Rydberg blockade on a 10-site patch of the square lattice, at detuning Δ = 1.5

10 atoms sit on a square grid of spacing 1 (dots are empty):
  .  1  2  .
  3  4  5  6
  7  8  9 10
A radius of 1.6 blockades 23 pairs: 1–2, 1–3, 1–4, 1–5, 2–4, 2–5, 2–6, 3–4, 3–7, 3–8, 4–5, 4–7, 4–8, 4–9, 5–6, 5–8, 5–9, 5–10, 6–9, 6–10, 7–8, 8–9, 9–10. No such pair may be doubly excited. In units of half the Rabi frequency, H = −Σ σˣᵢ − Δk on the allowed configurations, where k counts excited atoms and Δ = 1.5. Bound the lowest energy E₀.

Bounds, including those on Hψ/ψ, ⟨k⟩ and the cliques' levels, are rounded outwards (lower ones down, upper ones up). Widths come from the printed bounds.

Keeping the blockade only inside the cliques {1,2}, {3,4,7,8}, {5,6,9,10} enlarges the space, which can only lower the energy. Each clique is then a superatom whose drive grows as √size, with lowest level −(1.5 + √(2.25 + 4×4))/2 > −2.887 and −(1.5 + √(2.25 + 4×2))/2 > −2.351, so E₀ ≥ −2×2.887 − 2.351 = −8.125.

Off-diagonal elements are ≤ 0, so E₀ ≥ min Hψ/ψ for any ψ > 0 (Barta). The N(k) configurations with k excitations leave at most F(k) atoms free to be excited. Take ψ = 0.82ᵏ. Then Hψ/ψ (last column) is lowest for an excited set that leaves the most free:
k | N | such a set | its free atoms | F | −k/0.82 − 1.5k − 0.82F ≥
0 | 1 | {} | {1…10} | 10 | −8.2
1 | 10 | {7} | {1,2,5,6,9,10} | 6 | −7.64
2 | 22 | {1,7} | {6,9,10} | 3 | −7.9
3 | 10 | {1,6,7} | {} | 0 | −8.16
So this ψ gives E₀ ≥ −8.20. From above, ψ = 1ᵏ weights the rows by N×1ᵏ ≈ 1, 10, 22, 10. The unrounded weights give ⟨k⟩ ≥ 1.953, so E₀ ≤ −(1.5 + 2/1)⟨k⟩ ≤ −6.83.

Now let ψ be any function of k. Barta gives E₀ ≥ −7.94 if every ratio r(k) = ψ(k+1)/ψ(k) has F(k)r(k) ≤ 7.94 − 1.5k − k/r(k−1). Rounding each down:
  r(0) = 7.94/10 → 0.794
  r(1) = (7.94 − 1.5 − 1/0.794)/6 → 0.863
  r(2) = (7.94 − 3 − 2/0.863)/3 → 0.874
and finally 7.94 − 4.5 − 3/0.874 ≈ 0.0075 ≥ 0. This is a tridiagonal eigenproblem with squared off-diagonals (k+1)F(k) = 10, 12, 9. Rayleigh's upper bound replaces F(k) by its mean (k+1)N(k+1)/N(k), giving 10, 2²×22/10 ≈ 8.80, 3²×10/22 ≈ 4.09.

Or each excited atom brings its own factor:
atoms | neighbours | factor | true occupation ≈
7, 10 | 7: {3,4,8} | 0.86 | 0.41
1, 2 | 1: {2,3,4,5} | 1.04 | 0.34
3, 6 | 3: {1,4,7,8} | 0.86 | 0.11
8, 9 | 8: {3,4,5,7,9} | 0.86 | 0.17
4, 5 | 4: {1,2,3,5,7,8,9} | 0.28 | 0.01
Of the 43 configurations, none is worse than the first of these three:
  none excited, all free: −2×1.04 − 6×0.86 − 2×0.28 ≥ −7.800
  {1,7,9} excited, none free: −4.5 − 1/1.04 − 2/0.86 ≥ −7.788
  {1,7,10} excited, none free: −4.5 − 1/1.04 − 2/0.86 ≥ −7.788
So E₀ ≥ −7.800, against −8.20 with one factor.

Barta's and Rayleigh's bounds, each optimized separately, with parameters counted after symmetry and widths relative to the 2.7145 that driving provably gains below −4.5:
  ψ(k), from the two tridiagonal eigenvalues (3 parameters): [−7.9368, −6.9134], 38%
  a factor per excited atom (5 parameters): [−7.7886, −7.1702], 23%
  × a function of k (7 parameters): [−7.6711, −7.1803], 18%
  × a factor per free atom (11 parameters): [−7.2529, −7.2129], 1.5%
  × pair factors at distance 2 in the blockade graph (17 parameters): [−7.2342, −7.2138], 0.75%
  eigenvector (all 43 configurations): [−7.2146, −7.2145]

Eigenvectors also give E₀ ≥ −6.7095 at Δ = 1.25 and −7.7489 at 1.75. By concavity in Δ, the ground state's ⟨k⟩ lies between 4(7.2145 − 6.7095) = 2.02 and 4(7.7489 − 7.2145) = 2.1376. So a measurement finds one of the 10 maximum independent sets with probability ≥ ⟨k⟩ − 2 ≥ 0.02 (numerically 0.34).